10 repelling beads joined by 9 springs into a tree

Classical beads a to j move in a plane. Each of the springs ab, bc, cd, ci, cj, de, dg, ef, gh has the energy r²/2, and each of the 45 pairs of beads adds −ln r, r being their distance. Springs can cross. Enclose the lowest energy E₀.

Bounds are rounded outwards (lower ones down, upper ones up), the best c down, and energies in other dimensions up. Unless stated otherwise, gaps come from the printed bounds.

For any w > 0, −ln r ≥ m(w) − wr²/2 with m = (1 + ln w)/2, and equality at w = 1/r². Giving each pair a weight w leaves Σ m(w) plus a quadratic form in the positions, with the matrix Ω = L − L(w), where L is the springs' graph Laplacian and L(w) that of the weights. So Ω ⪰ 0 proves E₀ ≥ Σ m(w).

Equal weights. The degrees are 1, 2, 4, 3, 2, 1, 2, 1, 1, 1, and det(λ − L) = λ(λ − 1)(λ² − 3λ + 1)(λ⁶ − 14λ⁵ + 72λ⁴ − 169λ³ + 182λ² − 78λ + 10). Its lowest nonzero root, 0.22056, must cover the eigenvalue 10w of L(w), so w = 0.02205 (rounded down) and E₀ ≥ −63.33.

Paths. There are 9, 12, 13, 9, 2 pairs at graph distances D = 1, 2, 3, 4, 5. Try w = c/D². By Cauchy–Schwarz a pair's r² is at most D times the sum of r² along a shortest path, so it loads each spring there by c/D, shared equally among such paths. The loads, divided by c, are
cd: 1 + 5/2 + 9/3 + 8/4 + 2/5 = 8.9
bc: 1 + 4/2 + 5/3 + 4/4 + 2/5 = 6.0667
de dg: 1 + 3/2 + 6/3 + 5/4 + 1/5 = 5.95
ci cj: 1 + 3/2 + 3/3 + 2/4 = 4
ab: 1 + 1/2 + 3/3 + 2/4 + 2/5 = 3.4
ef gh: 1 + 1/2 + 2/3 + 4/4 + 1/5 = 3.3667
Loads up to 1 keep Ω ⪰ 0, so c ≈ 0.1124. The unrounded c gives m ≈ −0.5930, −1.2862, −1.6916, −1.9793, −2.2025 and E₀ ≥ −64.99. Testing Ω directly allows c = 0.1838, for −53.91.

Free weights. E is convex in the Gram matrix of the beads, so its minimum in 9 dimensions is easy to find, and its unrounded distances give the best w, here rounded down.
pairs | D | r | w | m | r in 2D
ab | 1 | 1.724 | 0.336 | −0.0453 | 1.73
bc | 1 | 2.680 | 0.139 | −0.4866 | 2.74
cd | 1 | 3.497 | 0.0817 | −0.7524 | 3.53
ci cj | 1 | 1.601 | 0.39 | 0.0292 | 1.50
de dg | 1 | 2.434 | 0.168 | −0.3919 | 2.43
ef gh | 1 | 1.680 | 0.354 | −0.0192 | 1.68
ac | 2 | 4.403 | 0.0515 | −0.9831 | 4.48
bd | 2 | 6.023 | 0.0275 | −1.2968 | 6.27
bi bj | 2 | 2.930 | 0.116 | −0.5771 | 2.72
ce cg | 2 | 5.484 | 0.0332 | −1.2026 | 5.52
df dh | 2 | 4.114 | 0.059 | −0.9151 | 4.11
di dj | 2 | 4.361 | 0.0525 | −0.9735 | 4.22
eg | 2 | 3.472 | 0.0829 | −0.7451 | 3.44
ij | 2 | 2.558 | 0.152 | −0.4419 | 2.88
ad | 3 | 7.714 | 0.0168 | −1.5432 | 8.01
ai aj | 3 | 4.465 | 0.0501 | −0.9969 | 4.29
be bg | 3 | 7.897 | 0.016 | −1.5676 | 8.18
cf ch | 3 | 7.034 | 0.0202 | −1.4510 | 7.08
eh fg | 3 | 4.800 | 0.0433 | −1.0698 | 4.76
ei ej gi gj | 3 | 6.238 | 0.0256 | −1.3326 | 5.69–6.51
ae ag | 4 | 9.539 | 0.0109 | −1.7595 | 9.88
bf bh | 4 | 9.358 | 0.0114 | −1.7371 | 9.65
fh | 4 | 5.824 | 0.0294 | −1.2634 | 5.77
fi fj hi hj | 4 | 7.729 | 0.0167 | −1.5462 | 7.05–8.14
af ah | 5 | 10.954 | 0.00833 | −1.8939 | 11.31
Ω has the diagonal 0.457, 1.211, 2.841, 2.315, 1.241, 0.441, 1.241, 0.441, 0.155, 0.155, and exact elimination finds only the positive pivots 0.457, 0.246, 0.323, 0.541, 0.668, 0.006, 0.04, 0.0006, 0.001. So E₀ ≥ −48.13. Weights of 14 digits (0.01 s) give −48.073, and with the best of 150 descents in 2D,
−48.073 ≤ E₀ ≤ −47.979.

Relative to the spring energy, which the virial theorem fixes at 22.5, the gap is 68% with equal weights, 76% with paths, 26% with the best c and 0.42% with free weights. The relaxed optimum spans 4 dimensions (numerically), with Σx² = 136, 23.0, 4.55, 3.27 along its principal axes. The trial has Σx² = 143, 26.7. Of the gap, from unrounded values, 0.5% is the quadratic form Ω, and the tangents lose 99.5%, led by the rows of fi (23.1%), ei (20.7%) and ij (16.2%). The best energies found in 1D (−43.596) and in 3D (−48.053) obey the same bound.